BH₄⁸⁺ as a trigonal bipyramid: a two-sided bound from Temple's inequality, with the next level bounded by Sturmians

An electron moves around these fixed nuclei, with positions (x, y, z) in bohr:
  1: charge 5 at (0.013, 0, 0)
  2: charge 1 at (−0.506, 0.3, 0)
  3: charge 1 at (−0.506, −0.3, 0)
  4: charge 1 at (−0.333, 0, 0.492)
  5: charge 1 at (−0.333, 0, −0.492)
E is the ground-state energy. In atomic units, without the constant repulsion between the nuclei, H = −∇²/2 + V, where V is the sum over the nuclei of −(charge)/(distance from the nucleus). Write Δ for ∇².
A variational calculation with many Gaussians gives E ≈ −19.286 (computed). It guides the search, but the proof does not rely on it. The task is to bound E from both sides, without a basis set. Proved bounds are rounded outwards at each step, and the window comes from the printed bounds.

Let E₁ be the next level among states that are even in y and z, as the lowest one is. On these states (H − E)(H − E₁) ≥ 0, as no level lies between. For a trial state with mean ⟨H⟩ < E₁ and variance σ² = ⟨H²⟩ − ⟨H⟩², that gives
  ⟨H⟩ − σ²/(E₁ − ⟨H⟩) ≤ E ≤ ⟨H⟩ (Temple's inequality).
E₁ may be replaced by a proved lower bound that is still above ⟨H⟩, but not by a variational estimate, which is too high. So first bound E₁ from below.

Let T = (k² − ∇²)/2. By the Birman–Schwinger principle, H has as many levels below −k²/2 as −kT⁻¹V has eigenvalues above k. For one nucleus of charge Z, that operator's eigenvalues are Z/n, and its eigenfunctions are the Sturmians of shell n, which are hydrogen-like orbitals that all have the exponent k. Keep the shells n ≤ N on each nucleus, and raise its other eigenvalues to Z/(N + 1). In the inner product ⟨f|T|g⟩, that gives
  −kT⁻¹V ≤ C + F,
where the number C is the sum of Z/(N + 1) over the nuclei, and F is the sum of Z(1/n − 1/(N + 1)) times the projection on each shell that is kept. F has finite rank, so its eigenvalues are those of a small matrix of the Sturmians' overlaps. These are polynomials times exponentials, such as (1 + kR) exp(−kR) for two 1s Sturmians a distance R apart. If C plus F's second largest eigenvalue on these states is at most k, then E₁ ≥ −k²/2. Each step tries one more shell on each group of nuclei, up to N = 3, and keeps the best if it gains enough. Here are the smallest such k, rounded up, as shells are added, where N is listed for the groups of nuclei {1}, {2, 3} and {4, 5}:
  N | size of the matrix | C | k | F's two largest eigenvalues | −k²/2, rounded down
  1, 1, 1 | 3 | 4.500 | 5.16 | 2.592, 0.652 | −13.4
  2, 1, 1 | 5 | 3.667 | 4.96 | 3.440, 1.285 | −12.4 (kept)
  1, 2, 1 | 6 | 4.167 | 5.01 | 2.732, 0.838 | −12.6
  1, 1, 2 | 6 | 4.167 | 4.96 | 2.732, 0.784 | −12.4
  3, 1, 1 | 9 | 3.250 | 4.95 | 3.857, 1.689 | −12.3
  2, 2, 1 | 8 | 3.333 | 4.81 | 3.593, 1.469 | −11.6
  2, 1, 2 | 8 | 3.333 | 4.77 | 3.593, 1.432 | −11.4 (kept)
  3, 1, 2 | 12 | 2.917 | 4.76 | 4.011, 1.838 | −11.4
  2, 2, 2 | 11 | 3.000 | 4.61 | 3.789, 1.605 | −10.7 (kept)
  2, 1, 3 | 14 | 3.167 | 4.71 | 3.723, 1.535 | −11.1
One more step, not shown, raises the bound by less than 5% of its distance from the computed E, so it is not kept. At k = 4.61, the condition was verified in interval arithmetic, which proves E₁ ≥ −10.7.

Terms that are alike share a coefficient, and are written as sums:
  Σ is over all the nuclei
  Σ_B is over nuclei 2 and 3
  Σ_C is over nuclei 4 and 5
  Σ_K is over the pairs (1, 2) and (1, 3), 0.60 apart
  Σ_L is over the pairs (1, 4) and (1, 5), 0.60 apart
  Σ_N is over the pairs (2, 4), (2, 5), (3, 4) and (3, 5), 0.60 apart
  Σ_U is over the triples (1, 2, 4), (1, 2, 5), (1, 3, 4) and (1, 3, 5)
Inside a sum, a, b and d are the electron's distances from the first, second and third nucleus. So |∇a| = 1 and Δa = 2/a, and c = ∇a·∇b is the cosine of the angle between the directions to the two nuclei. Also r² = x² + y² + z².

Now take ψ = P, with P a combination of Slater-like functions, so that Hψ = VP − ΔP/2. The variance is the mean square of Hψ/ψ − ⟨H⟩, the deviation of the local energy. The tables of regions show where that is large, but do not steer the search. Each round scans a fixed list of functions, with exponents and constants sized from the variational calculation, skipping any that are nearly combinations of those in use. Of the candidates that do not raise ⟨H⟩ too far, it keeps the one that gives the least σ². The others shown are sampled afterwards, favouring a low σ² or ⟨H⟩ but leaving out near-ties with the one kept. These rounds are only computed, and the last state is then treated rigorously.

Using the computed E, draw an exponent at random near 0.9√(−2E), and round it. Start with equal orbitals on all the nuclei, P = Σ(exp(−5.6a)).
Then ⟨H⟩ ≈ −12.92 and σ² ≈ 300. Temple's correction is about 300/2.2 ≈ 140.

Round 1. The variance comes from these regions:
  region | probability | share of σ² | mean deviation there
  within 0.2 of nucleus 1 | 7% | 4% | −13
  within 0.2 of nucleus 2 or 3 | 13% | 42% | 16
  within 0.2 of nucleus 4 or 5 | 12% | 44% | 19
  in between | 63% | 10% | −5
  over 0.5 from every nucleus | 5% | under 0.5% | −5
Some of the candidates have these Laplacians:
  f = Σ_N((b − a) exp(−5.6b)), Δf = Σ_N((−2/a + 2/b − 11.2(b − a)/b + 11.2(c − 1) + 31.36(b − a)) exp(−5.6b)).
  f = Σ_N((a − b) exp(−5.6a)), Δf = Σ_N((2/a − 11.2(a − b)/a − 2/b + 11.2(c − 1) + 31.36(a − b)) exp(−5.6a)).
  f = Σ_B(exp(−10a)), Δf = Σ_B((100 − 20/a) exp(−10a)).
  f = Σ_K(exp(−4.48a − 1.12b)), Δf = Σ_K((−8.96/a − 2.24/b + 1.2544(17 + 8c)) exp(−4.48a − 1.12b)).
  f = Σ_L(exp(−4.48a − 1.12b)), Δf = Σ_L((−8.96/a − 2.24/b + 1.2544(17 + 8c)) exp(−4.48a − 1.12b)).
  f = Σ_C(a² exp(−5.6a)), Δf = Σ_C((6 − 33.6a + 31.36a²) exp(−5.6a)).
With the coefficients that minimize σ² for each of the 90 candidates, the results include:
  function | its coefficient | ⟨H⟩ | σ²
  Σ_N((b − a) exp(−5.6b)) | 0.58 | −14.09 | 196
  Σ_N((a − b) exp(−5.6a)) | 0.53 | −13.87 | 216
  Σ_B(exp(−10a)) | −0.56 | −13.75 | 199
  Σ_K(exp(−4.48a − 1.12b)) | 50 | −19.16 | 6.43
  Σ_L(exp(−4.48a − 1.12b)) | 62 | −19.20 | 5.59
  Σ_C(a² exp(−5.6a)) | 42 | −13.02 | 48.2
Keep Σ_L(exp(−4.48a − 1.12b)). Rounded, P = Σ(exp(−5.6a)) + 60 Σ_L(exp(−4.48a − 1.12b)).
Then ⟨H⟩ ≈ −19.20 and σ² ≈ 5.6. Temple's correction is about 5.6/8.5 ≈ 0.66.

Round 2. The variance comes from these regions:
  region | probability | share of σ² | mean deviation there
  within 0.2 of nucleus 1 | 29% | 75% | −1.5
  within 0.2 of nucleus 2 or 3 | 1% | 2% | −2.6
  within 0.2 of nucleus 4 or 5 | 2% | 6% | 3.3
  in between | 63% | 16% | 0.6
  over 0.5 from every nucleus | 5% | 1% | 0.9
Some of the candidates have these Laplacians:
  f = Σ_K(exp(−5a − 5b)), Δf = Σ_K((−10/a − 10/b + 50 + 50c) exp(−5a − 5b)).
  f = Σ_K(exp(−5.6a)/(1 + b)), Δf = Σ_K((−11.2/(a(1 + b)) + 31.36/(1 + b) − 2/(b(1 + b)²) + 11.2c/(1 + b)² + 2/(1 + b)³) exp(−5.6a)).
  f = Σ_K((a² − b²) exp(−10a)), Δf = Σ_K((−60a + 20b²/a + 100a² − 100b² + 40bc) exp(−10a)).
  f = Σ_L((a − b) exp(−5.6a)), Δf = Σ_L((2/a − 11.2(a − b)/a − 2/b + 11.2(c − 1) + 31.36(a − b)) exp(−5.6a)).
  f = Σ_N(b² exp(−5.6a)), Δf = Σ_N((6 − 11.2b²/a + 31.36b² − 22.4bc) exp(−5.6a)).
With the coefficients that minimize σ² for each of the 89 candidates, the results include:
  function | its coefficient | ⟨H⟩ | σ²
  Σ_K(exp(−5a − 5b)) | 22 | −19.208 | 5.37
  Σ_K(exp(−5.6a)/(1 + b)) | 28 | −19.263 | 0.933
  Σ_K((a² − b²) exp(−10a)) | −15 | −19.247 | 1.22
  Σ_L((a − b) exp(−5.6a)) | −15 | −19.253 | 0.772
  Σ_N(b² exp(−5.6a)) | no gain (meaning under about 1%)
Keep Σ_L((a − b) exp(−5.6a)). Rounded, P = Σ(exp(−5.6a)) + 70 Σ_L(exp(−4.48a − 1.12b)) − 15 Σ_L((a − b) exp(−5.6a)).
Then ⟨H⟩ ≈ −19.253 and σ² ≈ 0.77. Temple's correction is about 0.77/8.6 ≈ 0.090.

Round 3. The variance comes from these regions:
  region | probability | share of σ² | mean deviation there
  within 0.2 of nucleus 1 | 32% | 6% | within ±0.005
  within 0.2 of nucleus 2 or 3 | 1% | 21% | −3.5
  within 0.2 of nucleus 4 or 5 | 2% | 14% | 2.0
  in between | 60% | 55% | within ±0.05
  over 0.5 from every nucleus | 5% | 4% | 0.7
Some of the candidates have these Laplacians:
  f = Σ_K((a + b)² exp(−2.8a − 2.8b)), Δf = Σ_K((4(a + b)/a − 5.6(a + b)²/a + 4(a + b)/b − 5.6(a + b)²/b + 4(1 + c) − 22.4(1 + c)(a + b) + 15.68(1 + c)(a + b)²) exp(−2.8a − 2.8b)).
  f = exp(−5.6√(0.05 + r²)), Δf = (31.36r²/(0.05 + r²) + 5.6r²/((0.05 + r²)√(0.05 + r²)) − 16.8/√(0.05 + r²)) exp(−5.6√(0.05 + r²)).
  f = Σ_K(exp(−2.8a − 2.8b)), Δf = Σ_K((−5.6/a − 5.6/b + 15.68(1 + c)) exp(−2.8a − 2.8b)).
  f = Σ_K(exp(−1.12a − 4.48b)), Δf = Σ_K((−2.24/a − 8.96/b + 1.2544(17 + 8c)) exp(−1.12a − 4.48b)).
  f = Σ_L(exp(−5.6a)/(0.3 + b)), Δf = Σ_L((−11.2/(a(0.3 + b)) + 31.36/(0.3 + b) − 2/(b(0.3 + b)²) + 11.2c/(0.3 + b)² + 2/(0.3 + b)³) exp(−5.6a)).
With the coefficients that minimize σ² for each of the 88 candidates, the results include:
  function | its coefficient | ⟨H⟩ | σ²
  Σ_K((a + b)² exp(−2.8a − 2.8b)) | no gain
  Σ_U((a + b + d) exp(−1.9a − 1.9b − 1.9d)) | 2.9 | −19.2569 | 0.693
  exp(−5.6√(0.05 + r²)) | 8.2 | −19.2490 | 0.720
  Σ_K(exp(−2.8a − 2.8b)) | 42 | −19.2798 | 0.186
  Σ_K(exp(−1.12a − 4.48b)) | 110 | −19.2717 | 0.422
  Σ_L(exp(−5.6a)/(0.3 + b)) | −5.5 | −19.2500 | 0.678
Keep Σ_K(exp(−2.8a − 2.8b)). Rounded, P = Σ(exp(−5.6a)) + 200 Σ_L(exp(−4.48a − 1.12b)) − 57 Σ_L((a − b) exp(−5.6a)) + 40 Σ_K(exp(−2.8a − 2.8b)).
Then ⟨H⟩ ≈ −19.280 and σ² ≈ 0.19. Temple's correction is about 0.19/8.6 ≈ 0.022.

Round 4. The variance comes from these regions:
  region | probability | share of σ² | mean deviation there
  within 0.2 of nucleus 1 | 31% | 31% | −0.23
  within 0.2 of nucleus 2 or 3 | 2% | 2% | −0.1
  within 0.2 of nucleus 4 or 5 | 1% | 6% | 0.1
  in between | 61% | 47% | 0.06
  over 0.5 from every nucleus | 5% | 14% | 0.7
Some of the candidates have these Laplacians:
  f = Σ_K((a² − b²) exp(−15a)), Δf = Σ_K((−90a + 30b²/a + 225a² − 225b² + 60bc) exp(−15a)).
  f = Σ_N(exp(−5.6b)/(0.3 + a)), Δf = Σ_N((−11.2/(b(0.3 + a)) + 31.36/(0.3 + a) − 2/(a(0.3 + a)²) + 11.2c/(0.3 + a)² + 2/(0.3 + a)³) exp(−5.6b)).
  f = Σ_B(a² exp(−10a)), Δf = Σ_B((6 − 60a + 100a²) exp(−10a)).
  f = z² exp(−5.6√(0.2 + r²))/(0.2 + r²), Δf = (2/(0.2 + r²) − 39.2z²/((0.2 + r²)√(0.2 + r²)) − 14z²/(0.2 + r²)² + 31.36r²z²/(0.2 + r²)² + 28r²z²/((0.2 + r²)²√(0.2 + r²)) + 8r²z²/(0.2 + r²)³) exp(−5.6√(0.2 + r²)).
With the coefficients that minimize σ² for each of the 87 candidates, the results include:
  function | its coefficient | ⟨H⟩ | σ²
  Σ_K((a² − b²) exp(−15a)) | 7.8 | −19.2816 | 0.121
  Σ_N(exp(−5.6b)/(0.3 + a)) | −3.7 | −19.2799 | 0.171
  Σ_B(a² exp(−10a)) | 37 | −19.2797 | 0.180
  z² exp(−5.6√(0.2 + r²))/(0.2 + r²) | −97 | −19.2831 | 0.0908
Keep z² exp(−5.6√(0.2 + r²))/(0.2 + r²). Rounded, P = Σ(exp(−5.6a)) + 160 Σ_L(exp(−4.48a − 1.12b)) − 44 Σ_L((a − b) exp(−5.6a)) + 30 Σ_K(exp(−2.8a − 2.8b)) − 100z² exp(−5.6√(0.2 + r²))/(0.2 + r²).
Then ⟨H⟩ ≈ −19.283 and σ² ≈ 0.093. Temple's correction is about 0.093/8.6 ≈ 0.011.
One more round finds a smaller σ², but it is below the search's preset floor on σ², so that state is not kept, and the search stops.

For the last state kept, integration with interval arithmetic on boxes, with separate bounds at the nuclei and far away, gives −19.2842 ≤ ⟨H⟩ ≤ −19.2823 and σ² ≤ 0.0942. Temple's correction is at most 0.0942/8.58 ≤ 0.0110, which proves −19.2952 ≤ E ≤ −19.2823, a window of 0.013.